Is there a gap in a qutrit chain with the moves 01 ↔ 02 and 12 ↔ 21?

Each site of an infinite chain has the states |0⟩, |1⟩, |2⟩, and H = Σhᵢ, where hᵢ acts on 2 consecutive sites as P₁ + P₂ + P₃, with orthogonal projectors on
P₁: |01⟩ − |02⟩
P₂: |12⟩ + 2|21⟩
P₃: the span of |10⟩, |20⟩, |22⟩
Bound Δ, the infimum of the positive spectrum over all finite defects and domain walls between zero-energy states.

All bounds are rounded outwards (lower ones down, upper ones up). The percentage width comes from the printed bounds, as does the percentage after “at least”, which is rounded down.

The moves conserve the count N(1) + N(2). Up to period 3, the repeating patterns on which no term acts are 0 and 1.

Upper bounds. H maps a finite defect in such patterns only to other shapes and positions of it, and any positive level among these is at least Δ (z is the Bloch phase per step, tried at ±1). A search of hundreds of defects for low levels gave these examples:
- …111 01 000… and …111 02 000… form a closed class, which stays in place. On it 2H = [[5,−1], [−1,5]]. Here the lowest level is 2.
- …111 000… cannot move. On it H = 1.
- …111 2 111… only hops, in steps of 1. On it 5H = 5 + 2z + 2z⁻¹. At z = −1 this is 1/5.

On 3 sites, h₁+h₂ splits the strings on which it acts into connected classes:
001 002: [[1,−1], [−1,1]]/2, eigenvalues 0, 1
010 020 (and 3 more with this spectrum): [[3,−1], [−1,3]]/2, eigenvalues 1, 2
011 012 021 022: [[5,0,−5,0], [0,7,4,−5], [−5,4,13,0], [0,−5,0,15]]/10, characteristic polynomial 5x⁴ − 20x³ + 25x² − 10x + 1, eigenvalues 0.149, 0.474, 1.53, 1.85
100 (and 2 more with this spectrum): 1
112 121 211: [[1,2,0], [2,5,2], [0,2,4]]/5, eigenvalues 0, 3/5, 7/5
122 212 221: [[6,2,0], [2,5,2], [0,2,9]]/5, eigenvalues 3/5, 7/5, 2
220 (and 1 more with this spectrum): 2

A short certificate, checked exactly, is M = {h₁,h₂} + ΣᵢΣ_P aᵢ(P) Pᵢ ≥ 0, where h = ΣP:
projector | a₁, a₂ | 1 − Σa
P₁ | 0.93, 0.01 | 0.06
P₂ | 0.25, 0.69 | 0.06
P₃ | 0.01, 0.93 | 0.06
The anticommutators have total weight 1 at distance 1, as in H², and farther terms commute and have products ≥ 0. So the translates of M add up to at most H² − 0.06H, and Δ ≥ 0.06. On each class of connected states on which a term acts, M is
001 002: [[1,−1], [−1,1]]/200, eigenvalues 0, 1/100
010 020: [[479,−293], [−293,479]]/200, eigenvalues 93/100, 193/50
011 012 021 022: [[465,−200,−865,0], [−200,803,676,−1065], [−865,676,1817,−200], [0,−1065,−200,2395]]/1000, eigenvalues 0.000309, 0.163, 2.12, 3.19
100 (and 1 more with this spectrum): 1/100
101 102 (and 1 more with this spectrum): [[203,−201], [−201,203]]/200, eigenvalues 1/100, 101/50
110: 93/100
112 121 211: [[69,178,80], [178,461,210], [80,210,100]]/500, characteristic polynomial x(2000x² − 2520x + 21), eigenvalues 0, 0.00839, 1.25
120 210: [[138,90], [90,273]]/100, eigenvalues 93/100, 159/50
122 212 221: [[690,290,80], [290,329,498], [80,498,1081]]/500, eigenvalues 0.00890, 1.41, 2.78
220 (and 1 more with this spectrum): 147/50

Lower bounds. Let εₘ be the least nonzero level of m consecutive terms with open ends. Terms more than 1 apart commute, so their products are ≥ 0, and ‖h‖ ≤ 1. Squaring the block and adding its translates, as Knabe did, then gives Δ ≥ (mεₘ − 1)/(m − 1). Gosset and Mozgunov's weights j(m + 1 − j) on the terms give (75/77)(ε₈ − 1/15) at m = 8. More flexibly, a semidefinite program makes Σᵢⱼhᵢhⱼ/(m − |i − j|) − γΣhᵢ/m + Y⊗1 − 1⊗Y ≥ 0 on the block, where Y acts on the excited states of m − 1 terms, within each class of strings that they connect. Over all translates Y cancels and only distant products are missing, so H² ≥ γH and Δ ≥ γ.
m | largest matrix | εₘ ≥ | in the class of | Knabe | Gosset–Mozgunov | unknowns in Y | γ | seconds
2 | 4 | 0.1493 | 011 | none | none | 5 | 0.0833 | 0.04
3 | 8 | 0.1493 | 0011 | none | none | 37 | 0.185 | 0.08
4 | 16 | 0.1493 | 00011 | none | none | 180 | 0.199999 | 0.2
5 | 32 | 0.1493 | 000011 | none | 0.00704 | – | not run | 0.08
6 | 64 | 0.1493 | 0000011 | none | 0.0437 | – | not run | 0.2
7 | 128 | 0.1493 | 00000011 | 0.00751 | 0.0659 | – | not run | 0.6
8 | 256 | 0.1493 | 000000011 | 0.0277 | 0.0804 | – | not run | 1

What mattered at m = 4. Each version of that inequality is limited by a worst block state (uncertified), whose products at distance 0, 1, … add up to about the best γ, in units of its energy. With Y = 0 it has ≈0, ≈0, 50, 50% of its energy on successive terms, whereas Y forces equal shares.
version | % of its energy in the leading parts of h | products by distance | γ
Y = 0 | P₁: 50, P₂: 25, P₃: 25 | 1.000, −1.134, ≈0, ≈0 | none
no products beyond distance 1 | P₂: 63, P₁: 33, P₃: 4 | 1.000, −0.885 | 0.115
full | P₂: 100 | 1.000, −0.800, ≈0, ≈0 | 0.199999

So 0.199999 ≤ Δ ≤ 1/5, a width of under 0.001% of the upper bound. The level ε₈ ≤ 0.1494, with ≈0, ≈0, ≈0, ≈0, ≈0, ≈0, 50, 50% of its energy on successive terms, lies at least 25% below Δ: the ends put it inside the bulk gap.